Squares of differential operators for a quartic dispersion

(a) On the line, with p = −i d/dx, let H = p⁴ + px²p + 3p² + 2x⁴ − 2x². Enclose E₀, the infimum of ⟨H⟩.
(b) As in (a), with H = p⁴ + px²p + 3p² + 3x⁴ − 2x².
(c) As in (a), with H = p⁴ + px²p + 3p² + 6x⁴ − 2x².

Bounds are rounded outwards (lower ones down, upper ones up). Gaps and percentages come from the rounded numbers as printed.

(a) H is real, so take ψ real. Products are reduced by parts: ∫fψψ′ = −½∫f′ψ², ∫fψ′ψ″ = −½∫f′ψ′² and ∫fψψ″ = ∫(½f″ψ² − fψ′²).

The squares
  ‖ψ″ − (1/2)x²ψ + (2/3)ψ‖² = ⟨p⁴ + px²p − (4/3)p² + (1/4)x⁴ − (2/3)x² − 5/9⟩
  (7/4)‖x²ψ − (6/7)ψ‖² = ⟨(7/4)x⁴ − 3x² + 9/7⟩
  (13/3)‖ψ′ + (8/13)xψ‖² = ⟨(13/3)p² + (64/39)x² − 8/3⟩
  (1/39)‖xψ‖² = ⟨(1/39)x²⟩
add up to ⟨H − 122/63⟩, so E₀ ≥ 122/63 > 1.936.

Mixing xψ′ into the squares does better:
  ‖ψ″ + (4/3)x²ψ + (11/6)xψ′ + (2/3)ψ‖² = ⟨p⁴ + (25/36)px²p − (19/6)p² + (16/9)x⁴ − (50/9)x² + 17/9⟩
  (2/9)‖x²ψ + xψ′ − (1/4)ψ‖² = ⟨(2/9)px²p + (2/9)x⁴ − (7/9)x² + 5/72⟩
  (1/12)‖xψ′‖² = ⟨(1/12)px²p⟩
  (37/6)‖ψ′ + (31/37)xψ‖² = ⟨(37/6)p² + (961/222)x² − 31/6⟩
  (1/222)‖xψ‖² = ⟨(1/222)x²⟩
These add up to ⟨H − 77/24⟩, so E₀ ≥ 77/24 > 3.208.

The state e^(−x²/2) has ⟨p⁴⟩ = 3/4, ⟨px²p⟩ = 3/4, ⟨p²⟩ = 1/2, ⟨x⁴⟩ = 3/4 and ⟨x²⟩ = 1/2, so E₀ ≤ 3/4 + 3/4 + 3/2 + 3/2 − 1 = 7/2 = 3.5.

The state (1 + x²/3)e^(−2x²/3) has ⟨p⁴⟩ = 140/249, ⟨px²p⟩ = 273/332, ⟨p²⟩ = 110/249, ⟨x⁴⟩ = 4833/5312 and ⟨x²⟩ = 381/664, so E₀ ≤ 140/249 + 273/332 + 110/83 + 4833/2656 − 381/332 = 26947/7968 < 3.382.

So 3.208 ≤ E₀ ≤ 3.382, a gap of 5.2% of the height above the least value of H's Weyl symbol (3.37). Numerically (uncertified) E₀ ≈ 3.3717. On the same scale the lower bounds 1.936 and 3.208 miss it by 43% and 4.9%, and the upper bounds 3.500 and 3.382 by 3.8% and 0.31%.

(b) The squares
  ‖ψ″ − (1/2)x²ψ + (2/3)ψ‖² = ⟨p⁴ + px²p − (4/3)p² + (1/4)x⁴ − (2/3)x² − 5/9⟩
  (11/4)‖x²ψ − (8/11)ψ‖² = ⟨(11/4)x⁴ − 4x² + 16/11⟩
  (13/3)‖ψ′ + (10/13)xψ‖² = ⟨(13/3)p² + (100/39)x² − 10/3⟩
  (4/39)‖xψ‖² = ⟨(4/39)x²⟩
add up to ⟨H − 241/99⟩, so E₀ ≥ 241/99 > 2.434.

Mixing xψ′ into the squares does better:
  ‖ψ″ + (43/25)x²ψ + (52/25)xψ′ + (18/25)ψ‖² = ⟨p⁴ + (554/625)px²p − (88/25)p² + (1849/625)x⁴ − (1032/125)x² + 1538/625⟩
  (26/625)‖x²ψ + (3/2)xψ′ − (12/13)ψ‖² = ⟨(117/1250)px²p + (26/625)x⁴ − (33/125)x² + 756/8125⟩
  (1/50)‖xψ′‖² = ⟨(1/50)px²p⟩
  (163/25)‖ψ′ + xψ‖² = ⟨(163/25)p² + (163/25)x² − 163/25⟩
These add up to ⟨H − 1289/325⟩, so E₀ ≥ 1289/325 > 3.966.

The state e^(−x²/2) has ⟨p⁴⟩ = 3/4, ⟨px²p⟩ = 3/4, ⟨p²⟩ = 1/2, ⟨x⁴⟩ = 3/4 and ⟨x²⟩ = 1/2, so E₀ ≤ 3/4 + 3/4 + 3/2 + 9/4 − 1 = 17/4 = 4.25.

The state (1 + 2x²/5)e^(−4x²/5) has ⟨p⁴⟩ = 336/415, ⟨px²p⟩ = 273/332, ⟨p²⟩ = 44/83, ⟨x⁴⟩ = 13425/21248 and ⟨x²⟩ = 635/1328, so E₀ ≤ 336/415 + 273/332 + 132/83 + 40275/21248 − 635/664 < 4.162.

So 3.966 ≤ E₀ ≤ 4.162, a gap of 4.9% of the height above the least value of H's Weyl symbol (3.97). Numerically (uncertified) E₀ ≈ 4.1399. On the same scale the lower bounds 2.434 and 3.966 miss it by 43% and 4.4%, and the upper bounds 4.250 and 4.162 by 2.8% and 0.56%.

(c) The squares
  ‖ψ″ − (1/2)x²ψ + ψ‖² = ⟨p⁴ + px²p − 2p² + (1/4)x⁴ − x²⟩
  (23/4)‖x²ψ − (12/23)ψ‖² = ⟨(23/4)x⁴ − 6x² + 36/23⟩
  5‖ψ′ + xψ‖² = ⟨5p² + 5x² − 5⟩
add up to ⟨H − 79/23⟩, so E₀ ≥ 79/23 > 3.434.

Mixing xψ′ into the squares does better:
  ‖ψ″ + (61/25)x²ψ + (12/5)xψ′ + (22/25)ψ‖² = ⟨p⁴ + (22/25)px²p − (104/25)p² + (3721/625)x⁴ − (8296/625)x² + 2214/625⟩
  (29/625)‖x²ψ + (40/29)xψ′ − (17/29)ψ‖² = ⟨(64/725)px²p + (29/625)x⁴ − (154/625)x² + 969/18125⟩
  (23/725)‖xψ′ + (33/23)ψ‖² = ⟨(23/725)px²p + 66/3335⟩
  (179/25)‖ψ′ + (227/179)xψ‖² = ⟨(179/25)p² + (51529/4475)x² − 227/25⟩
  (23/4475)‖xψ‖² = ⟨(23/4475)x²⟩
These add up to ⟨H − 3142/575⟩, so E₀ ≥ 3142/575 > 5.464.

The state e^(−2x²/3) has ⟨p⁴⟩ = 4/3, ⟨px²p⟩ = 3/4, ⟨p²⟩ = 2/3, ⟨x⁴⟩ = 27/64 and ⟨x²⟩ = 3/8, so E₀ ≤ 4/3 + 3/4 + 2 + 81/32 − 3/4 = 563/96 < 5.865.

The state (1 + x²/2)e^(−x²) has ⟨p⁴⟩ = 105/83, ⟨px²p⟩ = 273/332, ⟨p²⟩ = 55/83, ⟨x⁴⟩ = 537/1328 and ⟨x²⟩ = 127/332, so E₀ ≤ 105/83 + 273/332 + 165/83 + 1611/664 − 127/166 = 3809/664 < 5.737.

So 5.464 ≤ E₀ ≤ 5.737, a gap of 5.1% of the height above the least value of H's Weyl symbol (5.37). Numerically (uncertified) E₀ ≈ 5.7013. On the same scale the lower bounds 3.434 and 5.464 miss it by 42% and 4.4%, and the upper bounds 5.865 and 5.737 by 3.0% and 0.66%.